Bounding an observable with 2-RDM conditions: 8 electrons in 7 orbitals of the molecule O=CC=NO with its O1–C2 bond stretched to 3.00 Å

The molecule C₂H₃NO₂ (SMILES O=CC=NO, with its heavy atoms numbered from the left), with its O1–C2 bond stretched from 1.20 to 3.00 Å. Bond lengths in Å: C3–N 1.27. We keep 8 electrons in 7 localized RHF/6-31G* orbitals, and freeze the other 30. Filled in the mean field: 1 = σ(C3–N), 2 = p(O5), 3 = π(C3–N), 4 = sp(C2). Empty: 5 = p(C2), 6 = π*(C3–N), 7 = σ*(C3–N).

H = Σ h_pq E_pq + ½ Σ (pq|rs)(E_pq E_rs − δ_qr E_ps), where E_pq = a_p†a_q + b_p†b_q, and a and b annihilate up and down electrons. Our bounds are for this finite model, defined by these rounded integrals, with h_pq = h_qp, (pq|rs) = (qp|rs) = (rs|pq) and all others zero. Repulsion integrals under 8 were replaced by their mean field. All energies are in millihartree.
h11 = −4090, h22 = −2825, h33 = −3070, h44 = −2318, h55 = −2310, h66 = −2795, h77 = −2557, h14 = 27, h17 = 122, h23 = −100, h25 = 8, h26 = 73, h35 = 118, h36 = 149, h47 = 80, h56 = −97
(11|11) = 856, (11|22) = 309, (11|33) = 560, (11|44) = 227, (11|55) = 274, (11|66) = 567, (11|77) = 735, (22|22) = 740, (22|33) = 283, (22|44) = 164, (22|55) = 192, (22|66) = 319, (22|77) = 292, (33|33) = 481, (33|44) = 239, (33|55) = 284, (33|66) = 495, (33|77) = 529, (44|44) = 625, (44|55) = 523, (44|66) = 229, (44|77) = 249, (55|55) = 590, (55|66) = 271, (55|77) = 290, (66|66) = 540, (66|77) = 556, (77|77) = 700
(13|13) = 69, (16|16) = 29, (17|17) = 159, (26|26) = 31, (35|35) = 30, (36|36) = 147, (37|37) = 30, (45|45) = 65, (47|47) = 8, (56|56) = 11, (67|67) = 41
(11|14) = 12, (11|17) = −65, (11|23) = 11, (11|26) = −46, (11|35) = −77, (11|36) = −55, (11|47) = −35, (22|17) = −38, (22|23) = 12, (22|25) = 34, (22|26) = 95, (22|35) = −21, (22|36) = −60, (22|47) = −11, (22|56) = 20, (33|17) = −18, (33|26) = −40, (33|35) = −51, (33|36) = −20, (33|47) = −21, (44|17) = 27, (44|23) = −12, (44|25) = −21, (44|26) = −12, (44|35) = 60, (44|36) = 42, (44|47) = 42, (44|56) = −18, (55|17) = 30, (55|23) = −13, (55|25) = −24, (55|26) = −15, (55|35) = 67, (55|36) = 46, (55|47) = 25, (55|56) = −19, (66|17) = −37, (66|23) = 10, (66|26) = −40, (66|35) = −59, (66|36) = −41, (66|47) = −24, (77|17) = −26, (77|26) = −47, (77|35) = −66, (77|36) = −19, (77|47) = −30
(13|15) = −18, (13|16) = −16, (13|67) = 48, (14|17) = −11, (14|36) = −9, (15|67) = −13, (16|37) = 27, (16|67) = −10, (17|23) = −21, (17|36) = 116, (17|56) = −30, (23|36) = −29, (25|26) = 8, (34|45) = 11, (35|36) = 13, (35|47) = 10, (36|56) = −36, (37|57) = −9

We want two-sided bounds on A = n5 + n6 + n7, the number of electrons excited into p(C2), π*(C3–N) and σ*(C3–N), in the lowest singlet. Which conditions matter for it? The variational 2-RDM (two-electron reduced density matrix) lower bound, or bootstrap, is a semidefinite program. Its unknowns are the one- and two-body moments (expectation values), and it minimizes ⟨H⟩ under conditions that the true state meets. The moments that it finds, the minimizer, need not be those of any state. They can be taken real, and averaged over spin rotations and the changes of orbitals' signs that leave H unchanged. We start with the sum rules ⟨N⟩ = 8, ⟨E_pq N⟩ = 8⟨E_pq⟩ and ⟨S²⟩ = 0, and with ⟨O†O⟩ ≥ 0 for every O that removes two electrons (the P condition), adds two (Q) or moves one (G). To bound A, we minimize ⟨A⟩ or ⟨−A⟩ instead, with the ceiling ⟨H⟩ ≤ −14982.37, which is just above the energy of multireference CISD (up to two electrons moved from 2222000, 2202020 or 2220200). We build several such CI states with the help of the exact eigenvector, and pick one with a small error. At each step we try further conditions, going on to larger ones, up to a limit, if none gains much. We shortlist them by their results, and from that list keep the cheapest that narrows the range at least half as much as the best. Tables also give the gain in the energy bound.

For orbital 1, say, α1 = a1†a1, β1 = b1†b1, α1′ = 1 − α1, n1 = E11, m1 = 2 − n1, S1 is its spin, and z1, s1 and d1 project on zero, single and double occupation. A configuration lists the number of electrons in each orbital. We compare with a trial state, here the lowest singlet eigenvector, at −14982.551. Its main configurations, with their weights rounded down, are 2222000 92.0%, 2202020 3.1%, 2220200 2.7%, 1212011 0.71%, 2202110 0.43%, 0222002 0.24%. Numbers are computed in floating point unless they are called proved. Proved bounds are rounded outwards. Unproved energies and gains can be off by 1 in their last digit, as we round them so that they add up. Working uses the printed numbers, an expectation value given without working uses the unrounded moments, and a 0 may be a small number rounded.

The trial state has ⟨A⟩ = 0.1610. Adding λA to H, made Hermitian, would change its energy by λ⟨A⟩ − ½χλ² to second order, with χ = 1.11 per hartree. So actual states with a small extra energy g can shift ⟨A⟩ by about √(2χg). P, Q and G bound the energy by −14988.893, which is g = 6.523 below the ceiling, and that suggests a range of ±0.1203. Diagonalizing H + λA for all λ shows that actual singlet states within that g shift it by −0.0950 and +0.1472 at most.

Step 1. The range is 0.0815 to 0.3533, a width of 0.2718. We always look at the end that is further from the trial state's value. Here that is the upper end, the minimizer of ⟨−A⟩. We show a few of the moments, rounded, in units of 10⁻⁴. We mostly pick ones that differ a lot from the trial state's, or that A or a test below depends on.
moment | meaning | trial state | minimizer
n5 | electrons in p(C2) | 648 | 1854
n6 | electrons in π*(C3–N) | 823 | 1484
n7 | electrons in σ*(C3–N) | 138 | 195
z1 | σ(C3–N) empty | 28 | 59
n6n7 | electrons in π*(C3–N) times electrons in σ*(C3–N) | 85 | 213
S3·S7 | spin correlation of π(C3–N) and σ*(C3–N) | 18 | 42
E65 | an electron from p(C2) to π*(C3–N) | 286 | 781
Against the trial state, the minimizer changes the terms of H that move no electrons by +57.54. Among the others, it saves most on moving an electron from p(C2) to π*(C3–N) (−9.97), then a pair from sp(C2) to p(C2) (−9.08), then an electron from π(C3–N) to p(C2) (−7.36).
With K = n5 + n6 + n7 electrons excited, ⟨K(K − 1)⟩/⟨K⟩ would be 1 for double excitations alone. It is 1.07 in the trial state and 1.46 in the minimizer, whose excitations come in larger bunches.

To find the numbered tests, we scan thousands of simple inequalities at the minimizer, and pick a few that it breaks, favouring short ones with a large estimated gain.

(1) The spin of σ(C3–N) can't pair fully with π(C3–N) and σ*(C3–N) at once. They have spin j ≤ 1, and its product with a spin ½ is at least −(j + 1)/2. So S1·(S3 + S7) ≥ −s1.
⟨s1 + S1·S3 + S1·S7⟩ = 79 + (−59) + (−54) = −34, which is impossible. The trial state gives 2.1.

(2) The spin of π(C3–N) can couple to σ*(C3–N) only while that holds one electron, and S3·S7 is −¾ in a singlet and ¼ in a triplet. So S3·S7 ≤ ¼ s7.
⟨¼ s7 − S3·S7⟩ = ¼(82) − 42 = −21.5, which is impossible. The trial state gives 1.5.

(3) An odd number of electrons in σ(C3–N), π*(C3–N) and σ*(C3–N) leaves a net spin. With Y = m1 + n6 − n7 − 1 and T = S1 + S6 + S7, Y + 2Tz is odd, so its square is at least 1, and averaging over rotations gives 3Y² + 4T² ≥ 3.
⟨Y²⟩ = ⟨1 − m1 − n6 + 3 n7 + 2 z1 + 2 d6 + 2 d7 + 2 m1n6 − 2 m1n7 − 2 n6n7⟩ = 10000 − 197 − 1484 + 3(195) + 2(59) + 2(516) + 2(56) + 2(188) − 2(308) − 2(213) = 9500
⟨T²⟩ = ⟨¾ s1 + ¾ s6 + ¾ s7 + 2 S1·S6 + 2 S1·S7 + 2 S6·S7⟩ = ¾(79) + ¾(452) + ¾(82) + 2(35) + 2(−54) + 2(−58) ≈ 306
⟨3Y² + 4T² − 3⟩ = 3(9500) + 4(306) − 30000 = −276, which is impossible. The trial state gives 120.

Erdahl's T1 condition is ⟨O†O + OO†⟩ ≥ 0 for any sum O of products of three annihilators. The three-body terms cancel. T2 is like T1, but for products of a creator followed by two annihilators. Braces limit O to some orbitals. Three sets in braces give the orbitals for each of O's three factors. Doublet or quartet limits O to that spin. We can ask that a few orbitals have a positive reduced density matrix, with only the electron numbers and spins that the other orbitals can complete. Its higher moments are new unknowns, shared with any other condition on those orbitals. A triangle inequality says that the probabilities of an occupation pattern on three spin orbitals and of its opposite have a nonnegative sum. The Brillouin conditions are ⟨[H, E_pq]⟩ = 0, which holds in any eigenstate.
A condition's cost is its number of Lagrange multipliers: one for an equation or inequality, and r(r + 1)/2 for each spin block with r rows, which makes 3724 for P, Q and G.
To search for good orbitals for a type of condition, we estimate the gains of many choices for the end that we look at, solve with up to three of the most promising, and list the best for that end. Other candidates may just take the orbitals of a numbered test. In all we solve with 15 conditions, and list 9.
condition | cost | energy gain | least ⟨A⟩ | greatest ⟨A⟩ | width
(3) alone | 1 | 0.051 | 0.0816 | 0.3514 | 0.2698
(1) alone | 1 | 0.285 | 0.0823 | 0.3490 | 0.2667
density matrix of {3,7} | 15 | 0.192 | 0.0821 | 0.3464 | 0.2643
Brillouin conditions | 21 | 0.000 | 0.0816 | 0.3531 | 0.2715
quartet T1 on {1,3,4,5,7} | 55 | 0.322 | 0.0826 | 0.3477 | 0.2651
T1 on {1}{5,7}{3,4,6} | 99 | 0.889 | 0.0853 | 0.3352 | 0.2499
density matrix of {1,3,7} | 105 | 0.807 | 0.0852 | 0.3351 | 0.2499
quartet T2 on {3,4,5,6} | 300 | 1.291 | 0.0865 | 0.3266 | 0.2401
all triangle inequalities | 728 | 0.172 | 0.0820 | 0.3507 | 0.2687
The Brillouin conditions close 0% of the energy gap, and under 1% of the range. We keep T1 on {1}{5,7}{3,4,6}.

Step 2. We look at the upper end, the minimizer of ⟨−A⟩.
moment | meaning | trial state | minimizer
n5 | electrons in p(C2) | 648 | 1763
n6 | electrons in π*(C3–N) | 823 | 1405
n7 | electrons in σ*(C3–N) | 138 | 184
m4n5 | holes in sp(C2) times electrons in p(C2) | 1157 | 2830
E65 | an electron from p(C2) to π*(C3–N) | 286 | 722
⟨K(K − 1)⟩/⟨K⟩ is 1.49, against 1.07 in the trial state.

(4) This tests the amplitude for moving a pair from π(C3–N) to p(C2) with the T2 operators u = b5†a3a6, v = b5†a3a5 and w = b3†a5a6, writing (u,v) for ⟨u†v + vu†⟩.
(u,u) = ⟨α3β5′α6 + α3′β5α6′⟩ = ⟨½ n6 + ¼ m3n5 − ¼ m3n6 − ¼ n5n6 + ⅓ S3·S5 + ⅓ S3·S6 + ⅓ S5·S6⟩ = 61
(v,v) = ⟨α3α5β5′ + α3′α5′β5⟩ = ⟨½ n5 − d5 + ⅔ S3·S5⟩ = 127
(w,w) = ⟨β3′α5α6 + β3α5′α6′⟩ = ⟨1 − ½ m3 − ½ n5 − ½ n6 + ¼ m3n5 + ¼ m3n6 + ¼ n5n6 + ⅓ S3·S5 + ⅓ S3·S6 + ⅓ S5·S6⟩ = 8637
(u,v) = ⟨a6†a5 − a6†a5α3′ − a6†a5β5⟩ = ⟨½ E65 − ½ n5E65 − ⅙ E65m3 − ⅙ E63E35⟩ = 34
(u,w) = ⟨−a5†b5†b3a3⟩ = ⟨−½ E53²⟩ = 811
(v,w) = ⟨a6†b5†b3a3⟩ = ⟨½ E53E63⟩ = −537
For O = 8u − 5v − w, (O,O) = 64(61) + 25(127) + 8637 − 80(34) − 16(811) + 10(−537) = −5350, which is impossible. The trial state gives 3448.

(5) This tests the amplitude for moving a pair from π(C3–N) to p(C2) with the T1 operators u = a4a5b5, v = b3a4a5 and w = a3b3a4.
(u,u) = ⟨α4α5β5 + α4′α5′β5′⟩ = ⟨½ m4 + d5 − ½ m4n5⟩ = ½(1579) + 685 − ½(2830) = 59.5
(v,v) = ⟨β3α4α5 + β3′α4′α5′⟩ = ⟨½ n5 + ¼ m3m4 − ¼ m3n5 − ¼ m4n5 − ⅓ S3·S4 − ⅓ S3·S5 + ⅓ S4·S5⟩ = ½(1763) + ¼(651) − ¼(1029) − ¼(2830) − ⅓(−89) − ⅓(−105) + ⅓(−6) ≈ 142
(w,w) = ⟨α3β3α4 + α3′β3′α4′⟩ = ⟨1 − m3 − ½ m4 + z3 + ½ m3m4⟩ = 10000 − 1502 − ½(1579) + 610 + ½(651) = 8644
(u,v) = ⟨−b5†b3α4′ + b5†b3α5⟩ = ⟨½ E53n5 − ⅓ E53m4 + ⅙ E54E43⟩ = ½(−98) − ⅓(160) + ⅙(−98) ≈ −119
(u,w) = ⟨a5†b5†b3a3⟩ = ⟨½ E53²⟩ = ½(−1622) = −811
(v,w) = ⟨a5†a3 − a5†a3β3′ − a5†a3α4′⟩ = ⟨½ E53 − ½ E53m3 − ⅙ E53m4 − ⅙ E54E43⟩ = ½(359) − ½(−117) − ⅙(160) − ⅙(−98) ≈ 228
For O = 12u + 6v + w, (O,O) = 144(59.5) + 36(142) + 8644 + 144(−119) + 24(−811) + 12(228) = −11540, which is impossible. The trial state gives 3641.

T2′ extends T2 by letting each of its two squares add its own single annihilators, on any of the same orbitals, to O.
We solve with 25 conditions, and list 10. From a long list like this one we also drop some at random, but never the best of all for that end.
condition | cost | energy gain | least ⟨A⟩ | greatest ⟨A⟩ | width
(5) alone | 1 | 0.463 | 0.0854 | 0.3276 | 0.2422
(4) alone | 1 | 0.285 | 0.0853 | 0.3307 | 0.2454
Brillouin conditions | 21 | 0.051 | 0.0854 | 0.3330 | 0.2476
density matrix of {3,5,6} | 105 | 1.060 | 0.0903 | 0.3118 | 0.2215
T1 on {3,6}{2,3,5}{3,5,6} | 146 | 0.478 | 0.0870 | 0.3220 | 0.2350
(4) for every choice of orbitals | 210 | 0.295 | 0.0854 | 0.3307 | 0.2453
T2′ on {3,5,6} | 606 | 0.878 | 0.0892 | 0.3210 | 0.2318
quartet T2 on {2,3,5,6}†{3,5,6,7}{4,5,6,7} | 820 | 1.257 | 0.0912 | 0.3106 | 0.2194
T1 on {1,3,5,6,7} | 875 | 1.831 | 0.0953 | 0.2970 | 0.2017
T1 on {1,3,6}{5,6,7}{2,3,5,7} | 1396 | 1.591 | 0.0934 | 0.3013 | 0.2079
We keep the density matrix of {3,5,6}.

Step 3. We look at the upper end, the minimizer of ⟨−A⟩.
moment | meaning | trial state | minimizer
n5 | electrons in p(C2) | 648 | 1597
n6 | electrons in π*(C3–N) | 823 | 1343
n7 | electrons in σ*(C3–N) | 138 | 178
m1n5 | holes in σ(C3–N) times electrons in p(C2) | 11 | 230
m1n7 | holes in σ(C3–N) times electrons in σ*(C3–N) | 185 | 274
⟨K(K − 1)⟩/⟨K⟩ is 1.38, against 1.07 in the trial state.

(6) This tests the amplitude for moving two electrons from π(C3–N) and p(C2) to sp(C2) and σ*(C3–N) with the T2 operators u = E37a1, v = E76a7 and w = E45a1.
(u,u) = ⟨m1 − ½ m1m3 − ½ m1n7 + ½ m3n7 − 2 S3·S7⟩ = 185 − ½(171) − ½(274) + ½(161) − 2(22) = −1, which is already impossible
(v,v) = ⟨n7 − d7 − 2 S6·S7⟩ = 178 − 50 − 2(−38) = 204
(w,w) = ⟨m1 − ½ m1m4 − ½ m1n5 + ½ m4n5 − 2 S4·S5⟩ = 185 − ½(218) − ½(230) + ½(2627) − 2(−10) = 1294.5
(u,v) = ⟨−½ E13E76⟩ = −½(−75) = 37.5
(u,w) = ⟨E73E45⟩ = −139
(v,w) = 0
For O = 14u − 2v + w, (O,O) = 196(−1) + 4(204) + 1294.5 − 56(37.5) + 28(−139) − 4(0) = −4077.5, which is impossible. The trial state gives 1710.

(7) This tests the amplitude for moving two electrons from sp(C2) and π*(C3–N) to p(C2) and σ*(C3–N) with the T1 operators u = a1b5a7, v = a1a4b5 and w = a1a4b6.
(u,u) = ⟨α1β5α7 + α1′β5′α7′⟩ = ⟨½ m1 − ¼ m1n5 − ¼ m1n7 + ¼ n5n7 − ⅓ S1·S5 + ⅓ S1·S7 − ⅓ S5·S7⟩ = −5, which is already impossible
(v,v) = ⟨α1α4β5 + α1′α4′β5′⟩ = ⟨½ n5 + ¼ m1m4 − ¼ m1n5 − ¼ m4n5 + ⅓ S1·S4 − ⅓ S1·S5 − ⅓ S4·S5⟩ = 142
(w,w) = ⟨α1α4β6 + α1′α4′β6′⟩ = ⟨½ n6 + ¼ m1m4 − ¼ m1n6 − ¼ m4n6 + ⅓ S1·S4 − ⅓ S1·S6 − ⅓ S4·S6⟩ = 573
(u,v) = ⟨a7†a4α1′ − a7†a4β5⟩ = ⟨⅙ E74m1 − ⅓ E74n5 + ⅙ E71E14 − ⅙ E54E75⟩ = 7
(u,w) = ⟨−a7†b5†b6a4⟩ = ⟨−⅙ E54E76 − ⅓ E74E56⟩ = 73
(v,w) = ⟨b6†b5 − b6†b5α1′ − b6†b5α4′⟩ = ⟨½ E65 − ⅓ E65m1 − ⅓ E65m4 + ⅙ E61E15 + ⅙ E64E45⟩ = 232
For O = 5u + v − w, (O,O) = 25(−5) + 142 + 573 + 10(7) − 10(73) − 2(232) = −534, which is impossible. The trial state gives 363.

We solve with 35 conditions, and list 10.
condition | cost | energy gain | least ⟨A⟩ | greatest ⟨A⟩ | width
(6) alone | 1 | 0.106 | 0.0905 | 0.3097 | 0.2192
(6) with any coefficients | 6 | 0.114 | 0.0905 | 0.3095 | 0.2190
Brillouin conditions | 21 | 0.066 | 0.0904 | 0.3090 | 0.2186
T1 on {1}{4,7}{5,6} | 46 | 0.143 | 0.0904 | 0.3060 | 0.2156
T2 on {1,6,7} | 423 | 0.159 | 0.0912 | 0.3093 | 0.2181
T2′ on {1,4,7} | 606 | 0.115 | 0.0906 | 0.3084 | 0.2178
T2 on {1,3,5,6,7}†{1,7}{1,3,4,7} | 2155 | 1.047 | 0.0955 | 0.2843 | 0.1888
T1 on {1,3,4,5,6,7} | 2695 | 2.383 | 0.1075 | 0.2545 | 0.1470
T2 on {1,3,4,5,6,7}†{1,3}{1,5,6,7} | 4998 | 1.407 | 0.0992 | 0.2798 | 0.1806
T2′ on {1,3,4,5,6,7}†{1,3,7}{1,6,7} | 5322 | 1.530 | 0.0997 | 0.2760 | 0.1763
We keep T1 on {1,3,4,5,6,7}.

Step 4. We look at the upper end, the minimizer of ⟨−A⟩.
moment | meaning | trial state | minimizer
n5 | electrons in p(C2) | 648 | 1224
n6 | electrons in π*(C3–N) | 823 | 1165
n7 | electrons in σ*(C3–N) | 138 | 156
m1m3 | holes in σ(C3–N) times holes in π(C3–N) | 85 | 116
E63² | a pair from π(C3–N) to π*(C3–N) | −3524 | −4027
⟨K(K − 1)⟩/⟨K⟩ is 1.24, against 1.07 in the trial state.

(8) This tests the amplitude for moving two electrons from π(C3–N) and p(C2) to sp(C2) and σ*(C3–N) with the T2 operators u = E37a1, v = E37a4 and w = E45a1.
(u,u) = ⟨m1 − ½ m1m3 − ½ m1n7 + ½ m3n7 − 2 S3·S7⟩ = 5
(v,v) = ⟨m4 − ½ m3m4 + ½ m3n7 − ½ m4n7 − 2 S3·S7⟩ = 991
(w,w) = ⟨m1 − ½ m1m4 − ½ m1n5 + ½ m4n5 − 2 S4·S5⟩ = 1145
(u,v) = ⟨−E41 + ½ E41m3 + ½ E41n7⟩ = 46
(u,w) = ⟨E73E45⟩ = −101
(v,w) = 0
For O = 16u − v + w, (O,O) = 256(5) + 991 + 1145 − 32(46) + 32(−101) − 2(0) = −1288, which is impossible. The trial state gives 2398.

Three-positivity is ⟨O†O⟩ ≥ 0 for every O with terms of degree one and three, with the three-body moments as new unknowns.
We solve with 27 conditions, and list 10.
condition | cost | energy gain | least ⟨A⟩ | greatest ⟨A⟩ | width
(8) alone | 1 | 0.001 | 0.1075 | 0.2542 | 0.1467
(8) with any coefficients | 6 | 0.005 | 0.1075 | 0.2541 | 0.1466
Brillouin conditions | 21 | 0.020 | 0.1077 | 0.2536 | 0.1459
T1 on {2,3,5,6} | 220 | 0.033 | 0.1077 | 0.2530 | 0.1453
all triangle inequalities | 728 | 0.000 | 0.1075 | 0.2545 | 0.1470
three-positivity on {2,3,7} | 1094 | 0.054 | 0.1080 | 0.2539 | 0.1459
T1 on {1,2,3,5,6,7} | 2695 | 0.374 | 0.1110 | 0.2437 | 0.1327
T1 on {5,6,7}{1,3,5,6}{2,3,4,5,7} | 3181 | 0.145 | 0.1086 | 0.2498 | 0.1412
all of T1 | 6958 | 0.683 | 0.1141 | 0.2336 | 0.1195
T2′ on {1,2,3,6,7}†{3,6,7}{1,2,3,6,7} | 7705 | 0.187 | 0.1093 | 0.2500 | 0.1407
We keep T1 on {1,2,3,5,6,7}.

Step 5. We look at the upper end, the minimizer of ⟨−A⟩.
moment | meaning | trial state | minimizer
n5 | electrons in p(C2) | 648 | 1160
n6 | electrons in π*(C3–N) | 823 | 1122
n7 | electrons in σ*(C3–N) | 138 | 155
m1n7 | holes in σ(C3–N) times electrons in σ*(C3–N) | 185 | 211
E63² | a pair from π(C3–N) to π*(C3–N) | −3524 | −3982
⟨K(K − 1)⟩/⟨K⟩ is 1.25, against 1.07 in the trial state.

(9) This tests the amplitude for moving two electrons from π(C3–N) and p(C2) to sp(C2) and σ*(C3–N) with the T2 operators u = b3†a1a7, v = b7†a6a7 and w = b4†a1a5.
(u,u) = ⟨α1β3′α7 + α1′β3α7′⟩ = ⟨½ m1 − ¼ m1m3 − ¼ m1n7 + ¼ m3n7 + ⅓ S1·S3 + ⅓ S1·S7 + ⅓ S3·S7⟩ = ½(154) − ¼(110) − ¼(211) + ¼(116) + ⅓(−39) + ⅓(−46) + ⅓(21) ≈ 4.4
(v,v) = ⟨α6α7β7′ + α6′α7′β7⟩ = ⟨½ n7 − d7 + ⅔ S6·S7⟩ = ½(155) − 33 + ⅔(−40) ≈ 17.8
(w,w) = ⟨α1β4′α5 + α1′β4α5′⟩ = ⟨½ m1 − ¼ m1m4 − ¼ m1n5 + ¼ m4n5 + ⅓ S1·S4 + ⅓ S1·S5 + ⅓ S4·S5⟩ = ½(154) − ¼(72) − ¼(84) + ¼(2030) + ⅓(−4) + ⅓(−1) + ⅓(−1) = 543.5
(u,v) = ⟨−a1†b7†b3a6⟩ = ⟨−⅙ E13E76 − ⅓ E73E16⟩ = −⅙(−38) − ⅓(−3) ≈ 7.3
(u,w) = ⟨−a7†b4†b3a5⟩ = ⟨−⅓ E43E75 − ⅙ E73E45⟩ = −⅓(−75) − ⅙(−100) ≈ 42
(v,w) = 0
For O = 13u − 5v − w, (O,O) = 169(4.4) + 25(17.8) + 543.5 − 130(7.3) − 26(42) + 10(0) ≈ −309, which is impossible. The trial state gives 205.

We solve with 19 conditions, and list 10.
condition | cost | energy gain | least ⟨A⟩ | greatest ⟨A⟩ | width
(9) with any coefficients | 6 | 0.030 | 0.1113 | 0.2431 | 0.1318
Brillouin conditions | 21 | 0.003 | 0.1111 | 0.2435 | 0.1324
all triangle inequalities | 728 | 0.000 | 0.1110 | 0.2437 | 0.1327
density matrices of {2,3,5,6} and {3,4,5,6} | 1804 | 0.250 | 0.1134 | 0.2351 | 0.1217
T1 on {2,3,4,5,6,7} | 2695 | 0.046 | 0.1113 | 0.2414 | 0.1301
quartet T2 on {1,3,4,5,6,7} | 4095 | 0.200 | 0.1131 | 0.2376 | 0.1245
T2 on {1,2,3,4,5,6,7}†{1,7}{1,3,6,7} | 4200 | 0.028 | 0.1112 | 0.2420 | 0.1308
T1 on {2,5,6,7}{1,3,4,5,7}{2,3,5,6,7} | 4206 | 0.050 | 0.1116 | 0.2422 | 0.1306
all of T1 | 6958 | 0.309 | 0.1141 | 0.2336 | 0.1195
T2′ on {1,3,5,6,7}†{1,7}{1,2,3,4,5,6,7} | 10585 | 0.237 | 0.1136 | 0.2363 | 0.1227
We keep the density matrices of {2,3,5,6} and {3,4,5,6}.

Step 6. We look at the upper end, the minimizer of ⟨−A⟩.
moment | meaning | trial state | minimizer
n5 | electrons in p(C2) | 648 | 1093
n6 | electrons in π*(C3–N) | 823 | 1103
n7 | electrons in σ*(C3–N) | 138 | 155
m1n7 | holes in σ(C3–N) times electrons in σ*(C3–N) | 185 | 212
E63² | a pair from π(C3–N) to π*(C3–N) | −3524 | −3974

(10) This tests the amplitude for moving two electrons from π(C3–N) and p(C2) to sp(C2) and σ*(C3–N) with the T2 operators u = b3†a1a7, v = b1†a1a6 and w = b4†a1a5.
(u,u) = ⟨α1β3′α7 + α1′β3α7′⟩ = ⟨½ m1 − ¼ m1m3 − ¼ m1n7 + ¼ m3n7 + ⅓ S1·S3 + ⅓ S1·S7 + ⅓ S3·S7⟩ = ½(153) − ¼(104) − ¼(212) + ¼(111) + ⅓(−39) + ⅓(−45) + ⅓(21) = 4.25
(v,v) = ⟨α1β1′α6 + α1′β1α6′⟩ = ⟨½ m1 − z1 + ⅔ S1·S6⟩ = ½(153) − 33 + ⅔(21) = 57.5
(w,w) = ⟨α1β4′α5 + α1′β4α5′⟩ = ⟨½ m1 − ¼ m1m4 − ¼ m1n5 + ¼ m4n5 + ⅓ S1·S4 + ⅓ S1·S5 + ⅓ S4·S5⟩ = ½(153) − ¼(84) − ¼(87) + ¼(1937) + ⅓(−2) + ⅓(−1) + ⅓(−2) ≈ 516
(u,v) = ⟨−a7†b1†b3a6⟩ = ⟨−⅓ E13E76 − ⅙ E73E16⟩ = −⅓(−38) − ⅙(−2) = 13
(u,w) = ⟨−a7†b4†b3a5⟩ = ⟨−⅓ E43E75 − ⅙ E73E45⟩ = −⅓(−76) − ⅙(−85) = 39.5
(v,w) = ⟨−a6†b4†b1a5⟩ = ⟨−⅓ E41E65 − ⅙ E61E45⟩ = −⅓(−42) − ⅙(−1) ≈ 14.2
For O = 14u − 3v − w, (O,O) = 196(4.25) + 9(57.5) + 516 − 84(13) − 28(39.5) + 6(14.2) ≈ −246, which is impossible. The trial state gives 218.

We solve with 15 conditions, and list 10.
condition | cost | energy gain | least ⟨A⟩ | greatest ⟨A⟩ | width
Brillouin conditions | 21 | 0.003 | 0.1135 | 0.2349 | 0.1214
T2 on {1,3,4}†{1}{5,6,7} | 216 | 0.023 | 0.1138 | 0.2347 | 0.1209
density matrices of {1,2,3}, {1,2,4}, {1,2,5} and {2,3,7} | 420 | 0.014 | 0.1136 | 0.2346 | 0.1210
T2′ on {2,3,7} | 606 | 0.003 | 0.1135 | 0.2351 | 0.1216
T1 on {1,2,3,4,6,7} | 2695 | 0.009 | 0.1135 | 0.2349 | 0.1214
T1 on {3,4,7}{5,6,7}{1,2,3,4,5,6} | 2836 | 0.012 | 0.1136 | 0.2349 | 0.1213
quartet T2 on {1,2,3,4,5,6,7}†{1,3,5,6,7}{2,3,5,6,7} | 5565 | 0.138 | 0.1153 | 0.2318 | 0.1165
all of T1 | 6958 | 0.175 | 0.1155 | 0.2296 | 0.1141
T2′ on {1,3,5,6,7}†{1,4,6}{1,3,5,7} | 9668 | 0.330 | 0.1174 | 0.2249 | 0.1075
T2′ on {1,3,4,5,7} | 10455 | 0.183 | 0.1156 | 0.2290 | 0.1134
We keep all of T1.

For comparison, we add whole conditions to P, Q and G in place of ours.
condition | cost | energy gap | width | width with the Brillouin conditions too
all of T1 | 6958 | 1.327 | 0.1195 | 0.1194
all of T2′ | 74781 | 0.103 | 0.0508 | 0.0507

For the conditions that we kept, the Lagrange multipliers write A and −A as constants plus terms with nonnegative expectation values (sum-of-squares certificates, too long to print). Rounding them and the trial state, checking in exact arithmetic and rounding the result outwards proves 0.1154 ≤ ⟨A⟩ ≤ 0.2297.